Testing a 2-RDM bound against second-order perturbation theory: 8 electrons in 6 orbitals of formic anhydride with its C2–O3–C4–O5 dihedral at 90°

Formic anhydride (C₂H₂O₃, SMILES O=COC=O, with its heavy atoms numbered from the left), turned about its O3–C4 bond so that the dihedral C2–O3–C4–O5 is 90° (from 0°). Bond lengths in Å: C4–O5 1.18; C4–H7 1.10. We keep 8 electrons in 6 localized RHF/6-31G* orbitals, and freeze the other 30. Filled in the mean field: 1 = sp(O5), 2 = σ(C4–H7), 3 = p(O3), 4 = π(C4–O5). Empty: 5 = π*(C4–O5), 6 = σ*(C4–H7).

H = Σ h_pq E_pq + ½ Σ (pq|rs)(E_pq E_rs − δ_qr E_ps), where E_pq = a_p†a_q + b_p†b_q, and a and b annihilate up and down electrons. Our bounds are for this finite model, defined by these rounded integrals, with h_pq = h_qp, (pq|rs) = (qp|rs) = (rs|pq) and all others zero. Repulsion integrals under 2 were replaced by their mean field. All energies are in millihartree.
h11 = −3802, h22 = −3320, h33 = −2841, h44 = −3505, h55 = −3111, h66 = −2408, h12 = 29, h13 = 16, h14 = 1, h16 = −26, h23 = 71, h26 = −331, h34 = −2, h35 = −3, h36 = 20, h45 = 173, h56 = −7
(11|11) = 885, (11|22) = 265, (11|33) = 205, (11|44) = 590, (11|55) = 483, (11|66) = 281, (22|22) = 718, (22|33) = 294, (22|44) = 359, (22|55) = 452, (22|66) = 646, (33|33) = 724, (33|44) = 254, (33|55) = 314, (33|66) = 293, (44|44) = 601, (44|55) = 531, (44|66) = 363, (55|55) = 560, (55|66) = 443, (66|66) = 633
(14|14) = 63, (15|15) = 49, (16|16) = 7, (23|23) = 2, (24|24) = 12, (25|25) = 36, (26|26) = 156, (35|35) = 2, (36|36) = 6, (45|45) = 153, (46|46) = 9, (56|56) = 25
(11|12) = 6, (11|13) = 8, (11|16) = 20, (11|26) = 43, (11|35) = 2, (11|36) = −6, (11|45) = −200, (22|12) = −8, (22|13) = −3, (22|16) = −11, (22|23) = 4, (22|26) = 24, (22|36) = −18, (22|45) = 97, (33|13) = −6, (33|16) = 3, (33|23) = −10, (33|26) = 40, (33|35) = −3, (33|36) = 36, (33|45) = 48, (44|12) = −3, (44|16) = 8, (44|26) = 75, (44|35) = 2, (44|36) = −8, (44|45) = −94, (55|12) = −5, (55|13) = −2, (55|16) = 4, (55|23) = −4, (55|26) = 107, (55|35) = 2, (55|36) = −8, (55|45) = 8, (66|12) = −6, (66|13) = −3, (66|16) = −7, (66|23) = 4, (66|26) = 2, (66|36) = −18, (66|45) = 83
(12|26) = −4, (12|45) = −4, (13|45) = −3, (14|15) = −53, (15|24) = −4, (15|25) = −9, (15|46) = −4, (15|56) = −5, (16|45) = −8, (23|26) = −8, (23|45) = −3, (24|25) = 20, (24|46) = 9, (24|56) = 15, (25|46) = 15, (25|56) = 27, (26|36) = 4, (26|45) = 34, (46|56) = 13

To see why a bound on the energy E of the lowest singlet is loose, we weaken the correlation. Let F = Σ ε_p n_p, where ε is the diagonal of the Fock matrix, and replace H by F + λ(H − F). Does the bound get the energy right to second order in λ, and which conditions make it do so? The variational 2-RDM (two-electron reduced density matrix) lower bound, or bootstrap, is a semidefinite program. Its unknowns are the one- and two-body moments (expectation values), and it minimizes ⟨H⟩ under conditions that the true state meets. The moments that it finds, the minimizer, need not be those of any state. They can be taken real, and averaged over spin rotations. We start with the sum rules ⟨N⟩ = 8, ⟨E_pq N⟩ = 8⟨E_pq⟩ and ⟨S²⟩ = 0, and with ⟨O†O⟩ ≥ 0 for every O that removes two electrons (the P condition), adds two (Q) or moves one (G). At each step we try further conditions, shortlist them by their results, and from that list keep the cheapest that gains at least half as much as the best, as λ → 0 when we aim at weak coupling and otherwise at λ = 1. But if we aim at weak coupling and some get the second order right, we keep the cheapest of those.

For orbital 1, say, α1 = a1†a1, β1 = b1†b1, α1′ = 1 − α1, n1 = E11, m1 = 2 − n1, S1 is its spin, and z1, s1 and d1 project on zero, single and double occupation. A configuration lists the number of electrons in each orbital. The upper bound comes from a trial state, here the lowest singlet eigenvector, at −16337.447. Its main configurations, with their weights rounded down, are 222200 96.0%, 222020 2.7%, 202202 0.71%, 222110 0.17%, 212111 0.16%, 022220 0.05%. Numbers are computed in floating point unless they are called proved. Proved bounds are rounded outwards. Unproved energies and gains can be off by 1 in their last digit, as we round them so that they add up. Working uses the printed numbers, an expectation value given without working uses the unrounded moments, and a 0 may be a small number rounded.

The ε_p = h_pp + Σ_i [2(pp|ii) − (pi|pi)], summed over filled i, are −860, −780, −613, −573, 209 and 580. The mean-field determinant has ⟨H⟩ = −16294.
Second-order perturbation theory lowers the energy by λ² times the sum over excitations of a squared matrix element divided by the rise in F. That is 153²/1564 ≈ 14.97 for 44→55, 156²/2720 ≈ 8.95 for 22→66, 4(15² − 15·34 + 34²)/2142 ≈ 1.63 for 24→56, 49²/2138 ≈ 1.12 for 11→55, 36²/1978 ≈ 0.66 for 22→55, 4(4² − (−4)·(−8) + 8²)/2222 ≈ 0.09 for 14→56, 2·9²/2058 ≈ 0.08 for 12→55 and 0.11 for the rest, which add up to 27.61.

At λ = 1, ½ and ¼, the lowest singlet's energy less the determinant's, divided by λ², is −43.447, −33.482 and −30.208. The gaps that P, Q and G leave, divided by λ², are 1.830, 1.134 and 0.913. Their limit as λ → 0 comes from another semidefinite program, for the first- and second-order changes in the moments, and is 0.771. It isn't zero, so P, Q and G get even the second-order energy wrong.

Step 1. We aim at weak coupling, and look at λ = ¼, with the lowest eigenvector there as the trial state. We show a few of the moments, rounded, in units of 10⁻⁶. We mostly pick ones that differ a lot from the trial state's, or that a test below depends on.
moment | meaning | trial state | minimizer
z2 | σ(C4–H7) empty | 267 | 286
m2m4 | holes in σ(C4–H7) times holes in π(C4–O5) | 55 | 255
n5n6 | electrons in π*(C4–O5) times electrons in σ*(C4–H7) | 57 | 273
S2·S5 | spin correlation of σ(C4–H7) and π*(C4–O5) | 13 | 20
S2·S6 | spin correlation of σ(C4–H7) and σ*(C4–H7) | −27 | −21
E62² | a pair from σ(C4–H7) to σ*(C4–H7) | −31252 | −32624
E52E64 | electrons from σ(C4–H7) to π*(C4–O5) and from π(C4–O5) to σ*(C4–H7) | 75 | −4962
Against the trial state, the minimizer changes the terms of H that move no electrons by +0.060. Among the others, it saves most on moving a pair from σ(C4–H7) to σ*(C4–H7) (−0.053), then two electrons from σ(C4–H7) and π(C4–O5) to π*(C4–O5) and σ*(C4–H7) (−0.044), then a pair from π(C4–O5) to π*(C4–O5) (−0.032).
With K = n5 + n6 electrons excited, ⟨K(K − 1)⟩/⟨K⟩ would be 1 for double excitations alone. It is 1.00 in the trial state and 1.21 in the minimizer, whose excitations come in larger bunches.

To leading order, a double excitation's probability is the square of its amplitude, the moment that moves two electrons from given filled to given empty spin orbitals. So the sum of those squares, divided by half the number of excited electrons, should be at most 1 to that order. It is 0.999 in the trial state and 1.042 in the minimizer, which gets more amplitude than it pays for in excited electrons.

To find the numbered tests, we scan thousands of simple inequalities at the minimizer, and pick a few that it breaks, favouring short ones with a large estimated gain.

(1) The spin of σ(C4–H7) can't pair fully with π(C4–O5) and σ*(C4–H7) at once. They have spin j ≤ 1, and its product with a spin ½ is at least −(j + 1)/2. So S2·(S4 + S6) ≥ −s2.
⟨s2 + S2·S4 + S2·S6⟩ = 28 + (−18) + (−21) = −11, which is impossible. The trial state gives 3.5. Mixing in 11/14.5 ≈ 76% of the trial state would repair it, so alone it can close at most that much of the gap.

(2) The spin of π*(C4–O5) can couple to σ(C4–H7) only while that holds one electron, and S2·S5 is −¾ in a singlet and ¼ in a triplet. So S2·S5 ≤ ¼ s2.
⟨¼ s2 − S2·S5⟩ = ¼(28) − 20 = −13, which is impossible. The trial state gives 0.9.

Erdahl's T1 condition is ⟨O†O + OO†⟩ ≥ 0 for any sum O of products of three annihilators. The three-body terms cancel. T2 is like T1, but for products of a creator followed by two annihilators. T2′ extends T2 by letting each of its two squares add its own single annihilators, on any of the same orbitals, to O. Three sets in braces give the orbitals for each of O's three factors. Doublet or quartet limits O to that spin.
A condition's cost is its number of Lagrange multipliers: one for an equation or inequality, and r(r + 1)/2 for each spin block with r rows, which makes 2034 for P, Q and G.
Several candidates are chosen in advance, with each factor on all the filled or all the empty orbitals. They include two blocks of T2′ that we already expect, together, to get the second order right. To search for good orbitals for another condition, we estimate the gains of many choices at the λ that we look at, solve with up to three of the most promising, and list the best at that λ. Other candidates may just take the orbitals of a numbered test. In all we solve with 13 conditions, and list 12.
condition | cost | gap/λ² at 1 | at ½ | at ¼ | as λ → 0
(1) alone | 1 | 1.830 | 1.100 | 0.871 | 0.721
(2) for every choice of orbitals | 30 | 1.823 | 1.081 | 0.857 | 0.710
T1 on {1,2,3,4}{5,6}{5,6} | 146 | 1.190 | 0.606 | 0.499 | 0.442
quartet T2 on {1,2,4}†{5,6}{1,2,4,6} | 231 | 0.533 | 0.128 | 0.067 | 0.055
T2′ on {2,4}†{2,4}{5,6} | 336 | 0.696 | 0.215 | 0.146 | 0.142
T2′ on {1,2,3,4}†{5,6}{5,6} | 416 | 0.964 | 0.329 | 0.168 | 0.076
T2′ on {2,4}†{5,6}{2,4,5,6} | 583 | 0.554 | 0.201 | 0.144 | 0.140
T2 on {5,6}†{1,2,3,4}{1,2,3,4} | 606 | 1.830 | 1.134 | 0.913 | 0.771
T2′ on {5,6}†{1,2,3,4}{1,2,3,4} | 1068 | 1.074 | 0.436 | 0.251 | 0.133
T2′ on {1,2,3,4}†{5,6}{5,6} plus T2′ on {5,6}†{1,2,3,4}{1,2,3,4} | 1484 | 0.931 | 0.304 | 0.124 | 0.000
doublet T1 | 2485 | 0.136 | 0.047 | 0.028 | 0.032
T2 on {1,2,3,4}†{1,2,3,4}{5,6} | 2608 | 0.571 | 0.111 | 0.047 | 0.040
The cheapest that gets the second order right, to these digits, is T2′ on {1,2,3,4}†{5,6}{5,6} plus T2′ on {5,6}†{1,2,3,4}{1,2,3,4}. We keep T2′ on {1,2,3,4}†{5,6}{5,6} plus T2′ on {5,6}†{1,2,3,4}{1,2,3,4}.

Step 2. We aim at full strength, and look at λ = 1. The unit is now 10⁻⁴.
moment | meaning | trial state | minimizer
d6 | σ*(C4–H7) doubly occupied | 74 | 82
m2n5 | holes in σ(C4–H7) times electrons in π*(C4–O5) | 45 | 129
m2n6 | holes in σ(C4–H7) times electrons in σ*(C4–H7) | 313 | 341
n5n6 | electrons in π*(C4–O5) times electrons in σ*(C4–H7) | 28 | 110
E62E54 | electrons from σ(C4–H7) to σ*(C4–H7) and from π(C4–O5) to π*(C4–O5) | −522 | −582
Against the trial state, the minimizer changes the terms of H that move no electrons by +1.65. Among the others, it saves most on moving two electrons from σ(C4–H7) and π(C4–O5) to π*(C4–O5) and σ*(C4–H7) (−0.56), then a pair from σ(C4–H7) to π*(C4–O5) (−0.50), then an electron from σ(C4–H7) to σ*(C4–H7) (−0.48).
⟨K(K − 1)⟩/⟨K⟩ is 1.22, against 1.00 in the trial state.

(3) This tests the amplitude for moving a pair from σ(C4–H7) to π(C4–O5) with the T1 operators u = a2b2a6, v = a2a6b6 and w = a4b4a6, writing (u,v) for ⟨u†v + vu†⟩.
(u,u) = ⟨α2β2α6 + α2′β2′α6′⟩ = ⟨α6 + α2′β2′ − α2′α6 − β2′α6⟩ = 88 + 83 − 87 − 83 = 1
(v,v) = ⟨α2α6β6 + α2′α6′β6′⟩ = ⟨α2′ − α2′α6 − α2′β6 + α6β6⟩ = 94 − 87 − 83 + 82 = 6
(w,w) = ⟨α4β4α6 + α4′β4′α6′⟩ = ⟨α6 + α4′β4′ − α4′α6 − β4′α6⟩ = 88 + 280 − 23 − 27 = 318
(u,v) = ⟨b6†b2α2′ − b6†b2α6⟩ = 5 − 8 = −3
(u,w) = ⟨a4†b4†b2a2⟩ = 46
(v,w) = ⟨−a2†b6†b4a4⟩ = 4
For O = 9u + 3v − w, (O,O) = 81(1) + 9(6) + 318 + 54(−3) − 18(46) − 6(4) = −561, which is impossible. The trial state gives 102.

(4) W = 3 S5·S6 + 2 S2·S6 vanishes unless σ*(C4–H7) has an unpaired electron. If only orbital 5 has one too, W ≥ −9/4, and if only 2 has, W ≥ −3/2. If both have, W is 5/4 in the quartet and −5/4 ± ½√7 in the doublets. So, rounding down, W ≥ −(21/8) s6.
⟨(21/8) s6 + 3 S5·S6 + 2 S2·S6⟩ = (21/8)(12) + 3(−9) + 2(−6) = −7.5, which is impossible. The trial state gives 3.5.

Braces limit O to some orbitals. We can ask that a few orbitals have a positive reduced density matrix, with only the electron numbers and spins that the other orbitals can complete. Its higher moments are new unknowns, shared with any other condition on those orbitals.
We solve with 9 conditions, and list 8.
condition | cost | gap/λ² at 1 | at ½ | at ¼ | as λ → 0
density matrix of {2,4,6} | 91 | 0.583 | 0.178 | 0.068 | 0.000
density matrix of {2,5,6} | 91 | 0.494 | 0.130 | 0.049 | 0.000
density matrices of {2,4,5}, {2,4,6}, {2,5,6} and {4,5,6} | 364 | 0.393 | 0.098 | 0.031 | 0.000
density matrix of {2,4,5,6} | 507 | 0.068 | 0.039 | 0.015 | 0.000
T1 on {1,2,3,4}{1,2,3,4}{5,6} | 606 | 0.574 | 0.149 | 0.062 | 0.000
T2 on {5,6}†{1,2,3,4}{5,6} | 664 | 0.801 | 0.235 | 0.095 | 0.000
quartet T2 on {1,2,4,5,6} | 1275 | 0.087 | 0.020 | 0.006 | 0.000
T2 on {1,2,3,4}†{1,2,3,4}{5,6} | 2608 | 0.493 | 0.094 | 0.028 | 0.000
We keep the density matrix of {2,5,6}.

Step 3. We aim at full strength, and look at λ = 1.
moment | meaning | trial state | minimizer
z4 | π(C4–O5) empty | 274 | 279
m2n5 | holes in σ(C4–H7) times electrons in π*(C4–O5) | 45 | 81
n5n6 | electrons in π*(C4–O5) times electrons in σ*(C4–H7) | 28 | 62
E54n5 | an electron from π(C4–O5) to π*(C4–O5), times electrons in π*(C4–O5) | −100 | −95
E62E54 | electrons from σ(C4–H7) to σ*(C4–H7) and from π(C4–O5) to π*(C4–O5) | −522 | −580
Against the trial state, the minimizer changes the terms of H that move no electrons by +1.05. Among the others, it saves most on moving two electrons from σ(C4–H7) and π(C4–O5) to π*(C4–O5) and σ*(C4–H7) (−0.40), then a pair from σ(C4–H7) to σ*(C4–H7) (−0.24), then a pair from π(C4–O5) to π*(C4–O5) (−0.24).

(5) This tests the amplitude for moving two electrons from σ(C4–H7) and π*(C4–O5) to π(C4–O5) and σ*(C4–H7) with the T2 operators u = b4†a4a5, v = b5†a4a5 and w = b2†a4a6.
(u,u) = ⟨α4β4′α5 + α4′β4α5′⟩ = ⟨α4′ − α4′β4′ − α4′α5 + β4′α5⟩ = 294 − 279 − 293 + 282 = 4
(v,v) = ⟨α4α5β5′ + α4′α5′β5⟩ = ⟨α5 − α4′α5 + α4′β5 − α5β5⟩ = 306 − 293 + 282 − 291 = 4
(w,w) = ⟨β2′α4α6 + β2α4′α6′⟩ = ⟨α4′ − β2′α4′ + β2′α6 − α4′α6⟩ = 294 − 17 + 81 − 15 = 343
(u,v) = ⟨b5†b4α4′ − b5†b4α5⟩ = −51 − (−47) = −4
(u,w) = ⟨−a6†b4†b2a5⟩ = 48
(v,w) = ⟨−a6†b5†b2a5⟩ = 5
For O = 8u + 4v − w, (O,O) = 64(4) + 16(4) + 343 + 64(−4) − 16(48) − 8(5) = −401, which is impossible. The trial state gives 115.

We solve with 9 conditions, and list 6.
condition | cost | gap/λ² at 1 | at ½ | at ¼ | as λ → 0
T2 on {2,4,5}†{4}{5,6} | 99 | 0.391 | 0.113 | 0.044 | 0.000
density matrix of {2,4,5,6} | 507 | 0.068 | 0.039 | 0.015 | 0.000
T1 on {1,2,3,4}{1,2,3,4}{5,6} | 606 | 0.392 | 0.106 | 0.043 | 0.000
T2′ on {2,4,5} | 606 | 0.487 | 0.125 | 0.047 | 0.000
T2 on {5,6}†{1,2,3,4}{5,6} | 664 | 0.407 | 0.116 | 0.045 | 0.000
density matrices of {1,2,4,5} and {2,4,5,6} | 1014 | 0.030 | 0.010 | 0.005 | 0.000
We keep the density matrix of {2,4,5,6}.

At λ = 1 the gap is now 0.068, and the error in the second-order energy has gone from 0.771 to 0.000. Leaving out each addition in turn would lose 0.006, 0.000 and 0.426 at λ = 1. For comparison, P, Q and G would leave 0.136 with all of T1 at a cost of 2695, or 0.005 with all of T2′ at a cost of 30201.

For the conditions that we kept, the Lagrange multipliers write H as a constant plus terms with nonnegative expectation values (a sum-of-squares certificate, too long to print). Rounding them and the trial state, checking in exact arithmetic and rounding the result outwards proves −16337.515 ≤ E ≤ −16337.446.
Evaluating the certificate in the trial state shows where the remaining gap is, rounded so as to add up: 0.003 in P, 0.019 in Q, 0.013 in G, 0.006 in T2′ on {1,2,3,4}†{5,6}{5,6} plus T2′ on {5,6}†{1,2,3,4}{1,2,3,4}, 0.005 in the density matrix of {2,5,6} and 0.022 in the density matrix of {2,4,5,6}.